Ising network of six spins with a staggered mode

With Pauli matrices X, Y, Z, and no cut-off on the quanta, whose energy is the unit,
H = h + a†a + gV(a + a†), g = 0.2,
h = 0.25(X₁ + X₂ + X₃ + X₄ + X₅ + X₆) + 0.5(Z₁Z₂ + Z₁Z₆ + Z₂Z₃ + Z₂Z₄ + Z₂Z₅ + Z₂Z₆ + Z₃Z₄ + Z₄Z₅),
V = Z₁ − Z₂ + Z₃ + Z₄ + Z₅ − Z₆.
Enclose the lowest energy E.

Bounds are rounded outwards (lower ones down, upper ones up). Gaps come from the printed numbers.

h has the lowest level −2.57889. With |A|² = A†A, dropping |a + gV|² leaves h − 0.04V² ≥ −3.063, where
V² = 6 − 2(Z₁Z₂ − Z₁Z₃ − Z₁Z₄ − Z₁Z₅ + Z₁Z₆ + Z₂Z₃ + Z₂Z₄ + Z₂Z₅ − Z₂Z₆ − Z₃Z₄ − Z₃Z₅ + Z₃Z₆ − Z₄Z₅ + Z₄Z₆ + Z₅Z₆).
The bound ignores the commutators
C = [h, V] = −0.5i(Y₁ − Y₂ + Y₃ + Y₄ + Y₅ − Y₆),
D = [V, C] = −X₁ − X₂ − X₃ − X₄ − X₅ − X₆,
C†C = 1.5 − 0.5(Y₁Y₂ − Y₁Y₃ − Y₁Y₄ − Y₁Y₅ + Y₁Y₆ + Y₂Y₃ + Y₂Y₄ + Y₂Y₅ − Y₂Y₆ − Y₃Y₄ − Y₃Y₅ + Y₃Y₆ − Y₄Y₅ + Y₄Y₆ + Y₅Y₆).

Eigenstates have ⟨[H, Va]⟩ = ⟨(C − V)a − gV²⟩ = 0. Adding cg times this and its adjoint turns the square into |a + g(1 − c)V − gcC|², and leaves h − g²[(1 + c²)V² − c(1 − c)D + c²C†C]. Its lowest level, a lower bound on E for any c, is at least −3.061 at c = 0.02, −3.060 at 0.03, −3.059 at 0.05, −3.060 at 0.1 and −3.065 at 0.15 (near the best of eleven values tried, 20 ms in all). For c = 0.05 the operator is
h − 0.0401V² + 0.0019D − 0.0001C†C = −0.24075 + 0.2481(X₁ + X₂ + X₃ + X₄ + X₅ + X₆) + 0.00005(Y₁Y₂ − Y₁Y₃ − Y₁Y₄ − Y₁Y₅ + Y₁Y₆ + Y₂Y₃ + Y₂Y₄ + Y₂Y₅ − Y₂Y₆ − Y₃Y₄ − Y₃Y₅ + Y₃Y₆ − Y₄Y₅ + Y₄Y₆ + Y₅Y₆) + 0.5802(Z₁Z₂ + Z₁Z₆ + Z₂Z₃ + Z₂Z₄ + Z₂Z₅) − 0.0802(Z₁Z₃ + Z₁Z₄ + Z₁Z₅ + Z₃Z₅ − Z₃Z₆ − Z₄Z₆ − Z₅Z₆) + 0.4198(Z₂Z₆ + Z₃Z₄ + Z₄Z₅).

The adiabatic bound works with the coordinate q = (a + a†)/2 instead. The zero-point energy of an oscillator of frequency κ gives a†a ≥ (1 − κ²)q² − (1 − κ)/2, and what is left can be minimized at each q. The lowest level of h + 0.4qV is concave in q, so it lies above its chords, and its slope is at most 2.4 in size. At q = 0, ±0.2, …, ±1.4 it is at least −2.579, −2.755, −3.012, −3.305, −3.624, −3.967, −4.336, −4.732. With κ = 0.3 the worst piece is −2.252 − 1.715q + 0.91q² − 0.35, at q ≈ 0.942, so E ≥ −3.411. A finer and wider grid gives −3.408 at κ = 0.3, and a coherent state at q = 0.85 gives E ≤ −2.984.

Ritz gives −2.837 with 1 quantum, −2.956 with 2, −3.0198 with 4 and −3.0263893 with 8. From below, E ≥ x if every 64×64 pivot Fₙ = h + n − x − (n + 1)g²VFₙ₊₁⁻¹V is positive, where a completed square shows Fₙ ≥ n/2 for large n. With that and Ritz at 18 quanta, E is in [−3.0263990, −3.0263989] (0.1 s). Relative to the shift from h's level (≈ 0.448) the gaps are 8.2% (square), 7.3% (commutator) and 85% (adiabatic).

uncertified means | h | V² | D | C†C
lowest level at c = 0 | −2.32 | 18.59 | 3.00 | 1.13
at c = 0.05 | −2.32 | 18.66 | 2.98 | 1.14
Ritz state, with ⟨a†a⟩ ≈ 0.70 | −2.28 | 18.86 | 2.73 | 1.41

As g varies, with the lower bounds on the left:
g | square | commutator (c) | adiabatic (κ) | E | coherent state
0.05 | −2.597 | −2.596 (0.15) | −2.679 (0.88) | [−2.594, −2.593] | −2.578
0.1 | −2.658 | −2.656 (0.1) | −2.845 (0.7) | [−2.647, −2.646] | −2.610
0.15 | −2.793 | −2.789 (0.1) | −3.076 (0.45) | [−2.769, −2.768] | −2.726
0.2 | −3.063 | −3.059 (0.05) | −3.408 (0.3) | [−3.027, −3.026] | −2.984
0.3 | −4.447 | −4.445 (0.02) | −4.888 (0.1) | [−4.421, −4.420] | −4.404
0.4 | −6.870 | −6.869 (0.01) | −7.340 (0.05) | [−6.855, −6.854] | −6.850